Ground-state phase diagram of the lattice gas on the centred rectangular lattice

The infinite centred rectangular lattice consists of the integer points (x, y) with x + y even, with metric R² = x² + 2y². Each site has an occupation n = 0 or 1, and H = Σ V nᵢnⱼ + Σ Y nᵢnⱼnₖnₗ − Σ μ nᵢ, counting each pair once, with couplings labelled by symmetry class. Y acts on every image of the rhombus (1,−1), (0,0), (2,0), (1,1) (1 per site).

class | R² | example | pairs per site
1 | 3 | (0,0) to (1,1) | 2
2 | 4 | (0,0) to (2,0) | 1

Bound the ground-state energy per site, E₀, for all real V₁, V₂, Y and μ.

With spatial averages θ = ⟨n⟩, P = ⟨nᵢnⱼ⟩ and U = ⟨nᵢnⱼnₖnₗ⟩, the energy per site is E = −μθ + 2V₁P₁ + V₂P₂ + YU. An inequality that holds in every state of a small cluster can be averaged over all the cluster's symmetry images. That makes it a linear constraint on these moments in any configuration, periodic or not. Below, a, b, c, … are the values on a cluster's sites, in order, and brackets give the classes of their pairs.

On the pair a (0,0), b (2,0) [in class 2], L₁ = ⟨b(1−a)⟩ = θ − P₂ ≥ 0.
On the sites of L₁, L₂ = ⟨(1−a)(1−b)⟩ = 1 − 2θ + P₂ ≥ 0.
On (0,0), (1,1) [in class 1], L₃ = ⟨(1−a)(1−b)⟩ = 1 − 2θ + P₁ ≥ 0.
On the rhombus a (1,−1), b (0,0), c (2,0), d (1,1) [bc in class 2; abcd in U], L₄ = ⟨abc(1−d) + bc(1−a)⟩ = P₂ − U ≥ 0.
On the rhombus a (1,−1), b (0,0), c (2,0), d (1,1), add these lines, whose means follow the arrows:
  ab + ac + bd + cd → 4P₁
  −4abcd → −4U
Over 2⁴ states the least sum is 0, so L₅ = P₁ − U ≥ 0.
On the sites of L₅, add:
  2(b + c) → 4θ
  −(ab + ac + bd + cd) → −4P₁
  −2bc → −2P₂
  2abcd → 2U
Over 2⁴ states the least sum is 0, so L₆ = 2θ − 2P₁ − P₂ + U ≥ 0.
On the rhombus a (1,−1), b (0,0), c (2,0), d (1,1) [ab, ac, bd, cd in class 1; bc in 2; abcd in U], L₇ = ⟨d(1−b)(1−c) + a(1−b)(1−c) + bc(1−a)(1−d)⟩ = 2θ − 4P₁ + P₂ + U ≥ 0.
On the sites of L₇, ⟨(1−b)(1−c)(1−d) + abc(1−d) + bcd(1−a) + (1−a)(1−b)(1−c)⟩ = 2 − 6θ + 4P₁ + 2P₂ − 2U, so L₈ = 1 − 3θ + 2P₁ + P₂ − U ≥ 0.

These, with the obvious U ≥ 0, enclose a polytope with 8 vertices. As E is linear, its least value at a vertex bounds E₀ from below.

vertex | k with Lₖ = 0 | θ | P₁ | P₂ | U | E
I | 1, 2, 3, 4, 5, 6, 7, 8 | 1 | 1 | 1 | 1 | 2V₁ + V₂ + Y − μ
II | 1, 4, 5, 6, 7 | 0 | 0 | 0 | 0 | 0
III | 2, 4, 7, 8 | 1/2 | 1/4 | 0 | 0 | (V₁ − μ)/2
IV | 1, 3, 5, 8 | 1/2 | 0 | 1/2 | 0 | (V₂ − μ)/2
V | 1, 3, 6 | 2/3 | 1/3 | 2/3 | 0 | (2V₁ + 2V₂ − 2μ)/3
VI | 2, 3, 8 | 2/3 | 1/3 | 1/3 | 0 | (2V₁ + V₂ − 2μ)/3
VII | 4, 5, 8 | 1/3 | 0 | 0 | 0 | −μ/3
VIII | 2, 3, 6, 7 | 3/4 | 1/2 | 1/2 | 0 | (4V₁ + 2V₂ − 3μ)/4

Periodic structures realize these:
I: the full lattice.
II: the empty lattice.
III: particles only where x − y ≡ 0 mod 4 (2-site cell).
IV: particles only where x ≡ 0 mod 2 (2-site cell).
V: vacancies only where y ≡ 0 mod 3 (3-site cell).
VI: vacancies only where x ≡ 0 mod 3 (3-site cell).
VII: particles only where x ≡ 0 mod 3 (3-site cell).
VIII: vacancies only at (0,0), with periods (2,2), (2,−2) (4-site cell).

As all 8 are realized, the bound is always exact. A realized vertex is a ground state wherever no adjacent vertex (in brackets) is lower, for example:
VI: 4V₁ + 2V₂ + 3Y ≥ μ (I), μ ≥ V₁ + 2V₂ (III), V₂ + μ ≥ 4V₁ (IV), 4V₁ + 2V₂ ≥ μ (VIII).
VII: 6V₁ + 3V₂ + 3Y ≥ 2μ (I), μ ≥ 0 (II), 3V₁ ≥ μ (III), 3V₂ ≥ μ (IV).
VIII: 4V₁ + 2V₂ + 4Y ≥ μ (I), 3μ ≥ 4V₁ + 2V₂ (II), μ ≥ 2V₁ + 2V₂ (III), 2V₂ + μ ≥ 4V₁ (V), μ ≥ 4V₁ + 2V₂ (VI).

The last table starts from the box in which each moment has its own range, and admits the Lₖ by cluster size. It counts the region's vertices and those that a structure realizes. The searches whose results were kept took 0.04 s, with candidate clusters and inequalities already listed.

inequalities | vertices | realized | relative volume
none | 16 | 2 | 128
up to 2 sites | 12 | 3 | 26.7
up to 4 sites | 8 | 8 | 1.00